Boundary terms in a cluster bound for the extended Hubbard model of poly(2,5-pyrazinylene)

An infinite chain of C4H2N2 units is modelled by one π orbital on each of the sites A, C, D, F (carbon); B, E (imine nitrogen). Each cell's bonds, with the far end's cell offset in brackets, are of four types:
  α: A–B, D–E, with t = 2.4
  β: A–F, C–D, with t = 2.4
  γ: B–C, E–F, with t = 2.4
  δ: D–A(1), with t = 2.2
Coordination numbers are 3 for A and D, and 2 for B, C, E and F.

  H = Σ_bonds [−t T_ij + V q_i q_j] + Σ_sites [(U/2) q_i² + ε q_i],

with T_ij = Σ_σ (c†_iσ c_jσ + h.c.) and q_i = n_i − 1. Here V = 3 and U = 10; ε = 0 on A, C, D and F; ε = −1.2 on B and E. Energies are in eV. There is n = 1 electron per site, and e is the ground-state energy per site.

Take the cluster B0 C0 D0 E0 F0 A1, with sites numbered 1 to 6 in that order. Sites are named by position, so B1 is site B of cell 1. Which equalities between the means of equivalent operators raise its lower bound on e most, starting from equal weights?

Bounds are rounded outwards (lower ones down, upper ones up). Gaps and percentages come from the printed numbers.

Averaging a ground state over the lattice's symmetries keeps its energy and gives equivalent terms equal means. The equivalent sites are A ~ D, B ~ E and C ~ F. So if a cluster operator h has the same total coefficient, for each type of term, as one cell of H − μ Σ q_i, then 6e = ⟨h⟩, which is at least the lowest level λ of h over all sectors of particle number and Sᶻ. Each bound has its own best μ, and a cluster's means refer to a mixture of the lowest states of h with the right density. The cluster has the bonds α 34, β 23, γ 12 45, δ 36. Equal weights give
  h = −4.8(T_23 + T_34) − 2.4(T_12 + T_45) − 2.2 T_36 + 5(q_1² + q_2² + q_3² + q_4² + q_5² + q_6²) + 6(q_2 q_3 + q_3 q_4) + 3(q_1 q_2 + q_3 q_6 + q_4 q_5) − 1.2(q_1 + q_4) − μ[(q_1 + q_2 + q_3 + q_4 + q_5 + q_6)],
and e ≥ −2.4235 at μ ≈ 0.00. The largest sector has 400 states. Some of the means that should agree are (uncertified)
  q_3² 0.446, q_6² 0.071;
  q_1² 0.171, q_4² 0.364;
  q_1 0.037, q_4 0.061;
  q_2² 0.361, q_5² 0.171;
  q_3 −0.034, q_6 −0.006;
  q_2 −0.018, q_5 −0.040.

Upper bounds come from trial states. Uncorrelated sites, filled at random so as to minimize just the on-site terms, have energy 0. A Hartree–Fock state (local spins up to 0.30, hardly any net spin) gives e ≤ −1.5990. Matrix-product states of bond dimension 16, 40 and 100 give e ≤ −1.8342, −1.8783 and −1.8821. A gap is the distance from a lower bound to −1.8821, relative to the energy 1.8821 gained over the uncorrelated sites.

If operators O₁ and O₂ are equivalent in the lattice, a multiple of O₁ − O₂ may be added to h, and the best one forces ⟨O₁⟩ = ⟨O₂⟩. We write X_ij = Σ_σ (c†_iσ c_jσ + h.c.)(n_i,−σ − ½). For the five types of operator whose means disagree most, among simple ones on up to three orbitals, imposing just the most violated relation gives
  q_3² − q_6², with mean 0.375: e ≥ −2.1846;
  q_4² T_12 − q_1² T_45, with mean 0.278: e ≥ −2.3616;
  q_2² T_45 − q_5² T_12, with mean 0.275: e ≥ −2.3589;
  q_1² T_25 − q_4² T_25, with mean 0.202: e ≥ −2.3823;
  q_5² T_14 − q_2² T_14, with mean 0.200: e ≥ −2.3825.
Each step below makes such trials and keeps the best, reoptimizing all coefficients. An arrow is a translation, and ~ another symmetry.
step | O₁ | O₂ | their sites | ⟨O₁⟩, ⟨O₂⟩ before | both after | lower bound | its rise as a share of the starting gap
1 | q_3² | q_6² | D0 ~ A1 | 0.446, 0.071 | 0.373 | −2.1846 | 44%
2 | q_2² T_45 | q_5² T_12 | C0 E0 F0 ~ F0 B0 C0 | 0.453, 0.276 | 0.416 | −2.1673 | 3.2%
3 | q_4² T_12 | q_1² T_45 | E0 B0 C0 ~ B0 E0 F0 | 0.516, 0.325 | 0.448 | −2.1417 | 4.7%
4 | q_1 T_45 | q_4 T_12 | B0 E0 F0 ~ E0 B0 C0 | 0.211, 0.068 | 0.118 | −2.1381 | 0.7%
5 | q_2 T_45 | q_5 T_12 | C0 E0 F0 ~ F0 B0 C0 | −0.038, −0.112 | −0.053 | −2.1366 | 0.3%
6 | q_3 | q_6 | D0 ~ A1 | −0.007, −0.060 | −0.023 | −2.1356 | 0.2%
7 | q_2² | q_5² | C0 ~ F0 | 0.316, 0.292 | 0.308 | −2.1340 | 0.3%
8 | q_4² | q_1² | E0 ~ B0 | 0.329, 0.289 | 0.322 | −2.1236 | 1.9%
9 | X_24 | X_51 | C0 E0 ~ F0 B0 | 0.039, 0.020 | 0.033 | −2.1231 | 0.1%

Steps 2, 3, 4, 5 and 9 bring in operators that h did not contain. Rounded to three decimals, the final certificate, at μ = −0.106, adds to h
  4.464(q_3² − q_6²) + 0.087(q_2² T_45 − q_5² T_12) + 0.136(q_4² T_12 − q_1² T_45) + 0.402(q_1 T_45 − q_4 T_12) + 0.354(q_2 T_45 − q_5 T_12) + 0.231(q_3 − q_6) + 3.24(q_2² − q_5²) + 3.165(q_4² − q_1²) + 0.331(X_24 − X_51).
With 0, 1, 2, … electrons the lowest levels are about 52.76, 24.06, 5.09, −4.67, −9.39, −11.44, −12.738, −11.96, −10.60, −6.83, 1.95, 20.32, 49.24. The proved minimum gives e ≥ −12.7383/6 ≥ −2.1231.

Optimizing the weights of H's terms imposes 8 relations and gives −2.1230. Whole families, with S_i the spin at i, P_ij = c†_i↑ c†_i↓ c_j↓ c_j↑ + h.c., Y_ij = Σ_σ (c†_iσ c_jσ + h.c.)(n_i,−σ − n_j,−σ)², S_ij = ½ c†_i σ c_j + h.c. (σ being the Pauli matrices) and R_kij = c†_k↑ c†_k↓ (c_i↓ c_j↑ + c_j↓ c_i↑) + h.c., add to that:
family | more relations | lower bound | share of that gap closed
+ X_ij | 7 | −2.1201 | 1.2%
+ q_k² S_i·S_j | 6 | −2.1214 | 0.7%
+ S_i·S_j | 2 | −2.1216 | 0.6%
+ R_kij | 6 | −2.1216 | 0.6%
+ q_k² T_ij | 6 | −2.1221 | 0.4%
+ q_i q_j | 1 | −2.1221 | 0.4%
+ S_k·S_ij | 6 | −2.1228 | 0.1%
+ T_ij | 1 | −2.1228 | 0.1%
+ the families on up to two orbitals together | 24 | −2.1195 | 1.5%
+ the families on up to three orbitals together | 62 | −2.1194 | 1.5%
The single families' largest mismatches at the optimized weights are X_24 0.038 against X_51 0.021; q_5² S_1·S_4 −0.006 against q_2² S_1·S_4 −0.013; S_1·S_5 0.052 against S_2·S_4 0.041; R_125 0.013 against R_425 0.0001; q_4² T_15 0.023 against q_1² T_24 0.010; q_2 q_4 0.016 against q_1 q_5 0.003; S_4·S_25 −0.0003 against S_1·S_25 −0.011; T_15 0.040 against T_24 0.007.
The families q_k T_ij, P_ij, q_k S_i·S_j, q_i q_j², Y_ij, q_i² q_j² and q_k q_i q_j, with 27 relations in all, gain next to nothing alone and have no row. The last row took 1 s from a warm start, and the nine chosen relations reach 99% of its gain over their starting point.

The gap 0.2373 of the best bound splits among the terms of H by the difference of their uncertified means:
term | coefficient per site | mean in the bound | in the best trial state | part of the gap
q_i² on A and D | 5/3 | 0.373 | 0.328 | −0.075
q_i² on B and E | 5/3 | 0.322 | 0.304 | −0.030
q_i² on C and F | 5/3 | 0.320 | 0.301 | −0.032
T_ij on α bonds | −0.8 | 1.042 | 1.118 | −0.061
T_ij on β bonds | −0.8 | 1.041 | 1.115 | −0.059
T_ij on γ bonds | −0.8 | 1.421 | 1.193 | 0.182
q_i q_j on γ bonds | 1 | −0.203 | −0.153 | 0.050
T_ij on δ bonds | −11/30 | 1.116 | 0.556 | 0.205
q_i q_j on δ bonds | 0.5 | −0.161 | −0.065 | 0.048
Three smaller terms, not listed, make up 0.009.

Result: −2.1194 ≤ e ≤ −1.8821 eV, a gap of 13%. The lower bound comes from adding the families on up to three orbitals together, by a separate certificate that is not shown. The best mean-field energy found, −1.5990, is too high by 0.2831 to 0.5204.